Model of an ion on sidebands of two modes with a cross-Kerr term: third level of a sector

A doublet (σz = ±1, σ₊ = σ₋† = |↑⟩⟨↓|) couples to untruncated oscillators a and b. In units of a's quantum,
H = a†a + b†b + 0.5σz + 0.05a†a b†b + 0.3(a²σ₊ + a†²σ₋) + 0.8(b†σ₊ + bσ₋).
Enclose the third-lowest eigenvalue E among the states that H connects to |0,0,↓⟩ (no quanta in a, none in b).

Bounds are rounded outwards (lower ones down, upper ones up). Gaps and percentage errors come from the printed numbers.

a²σ₊ annihilates |0,0,↓⟩, and b†σ₊ and a†²σ₋ alternately generate |0,0,↓⟩, |0,1,↑⟩, |2,1,↓⟩, |2,2,↑⟩, |4,2,↓⟩, …. In this chain d(n) = ⟨n|H|n⟩ and β(n) = ⟨n−1|H|n⟩², counting sites from 0.
|2j,j,↓⟩: d(2j) = 2j + j − 0.5 + 0.05j(2j) = 0.1j² + 3j − 0.5, β(2j) = 0.09(2j)(2j−1).
|2j,j+1,↑⟩: d(2j+1) = 2j + (j+1) + 0.5 + 0.05(2j)(j+1) = 0.1j² + 3.1j + 1.5, β(2j+1) = 0.64(j+1).
Thus d = −0.5, 1.5, 2.6, 4.7, 5.9, 8.1, 9.4, 11.7, … and β = 0, 0.64, 0.18, 1.28, 1.08, 1.92, 2.7, 2.56, ….

For any weight q > 0, a link can lower the energy by at most qψ(n)² + (β/q)ψ(n−1)², by a completed square. So H ≥ diag R, with R(n) = d(n) − q(n) − β(n+1)/q(n+1) and q(0) = 0. For the tail, q(2j) = 0.75(2j) and q(2j+1) = 1.6(j+1) give
R(2j) = 0.1j² + 3j − 0.5 − 0.75(2j) − 0.4 = 0.1j² + 1.5j − 0.9,
R(2j+1) = 0.1j² + 3.1j + 1.5 − 1.6(j+1) − 0.12(2j+1) = 0.1j² + 1.26j − 0.22.
Beyond site 6, R(n) ≥ R(7) = 4.46 ≥ x = 2.297, so there the pivots of H − x, eliminated inwards by p(n) = d(n) − x − β(n+1)/p(n+1), are at least q(n). From q(7) = 6.4, rounding down:
p(6): 7.103 − 2.56/6.4 → 6.703
p(5): 5.803 − 2.7/6.703 → 5.4
p(4): 3.603 − 1.92/5.4 → 3.247
p(3): 2.403 − 1.08/3.247 → 2.07
p(2): 0.303 − 1.28/2.07 → −0.316
p(1): −0.797 + 0.18/0.316 → −0.228
p(0): −2.797 + 0.64/0.228 → 0.01
With two negative pivots, Sylvester's law of inertia allows at most two levels below x, so E ≥ 2.297.

Cutting the chain after site 6 can only raise each level (Ritz). At x = 2.299, rounding up:
p(6): 7.101 → 7.101
p(5): 5.801 − 2.7/7.101 → 5.421
p(4): 3.601 − 1.92/5.421 → 3.247
p(3): 2.401 − 1.08/3.247 → 2.069
p(2): 0.301 − 1.28/2.069 → −0.317
p(1): −0.799 + 0.18/0.317 → −0.231
p(0): −2.799 + 0.64/0.231 → −0.028
Three are negative, so E < 2.299.

Likewise, with more digits and enough sites to converge, for levels 1 to 4:
level | uncoupled | lower | upper
1 | −0.5 | −0.7871 | −0.7870
2 | 1.5 | 1.5295 | 1.5296
3 | 2.6 | 2.2978 | 2.2979
4 | 4.7 | 4.3386 | 4.3387
Levels 2 and 3 stay at least 0.768 apart.

Levels 2 to 4 have the mean spacing D ≈ 1.40. Each row is a separate certificate, whose pivots keep more digits than the worked ones.
last site kept | lower (pivots) | upper (chain cut there) | gap/D | time
2 | 1.14 (tail) | 2.77 | 1.2 | 3 ms
3 | 2.293 | 2.347 | 0.039 | 3 ms
4 | 2.2970 | 2.3029 | 0.0042 | 3 ms
5 | 2.29759 | 2.29821 | 4.4e-4 | 4 ms
7 | 2.2978185 | 2.2978202 | 1.2e-6 | 4 ms
8 | 2.297819222 | 2.297819258 | 2.6e-8 | 4 ms
(tail): set by the least R further out.

The uncertified eigenvector's largest weights are 52% on |2,1,↓⟩, 29% on |0,1,↑⟩ and 15% on |2,2,↑⟩, with ⟨a†a⟩ ≈ 1.41, ⟨b†b⟩ ≈ 1.15 and ⟨σz⟩ ≈ −0.114. Second-order perturbation theory about site 2 gives 2.6 + 0.18/1.1 − 1.28/2.1 ≈ 2.154, which is too low by 10% of D.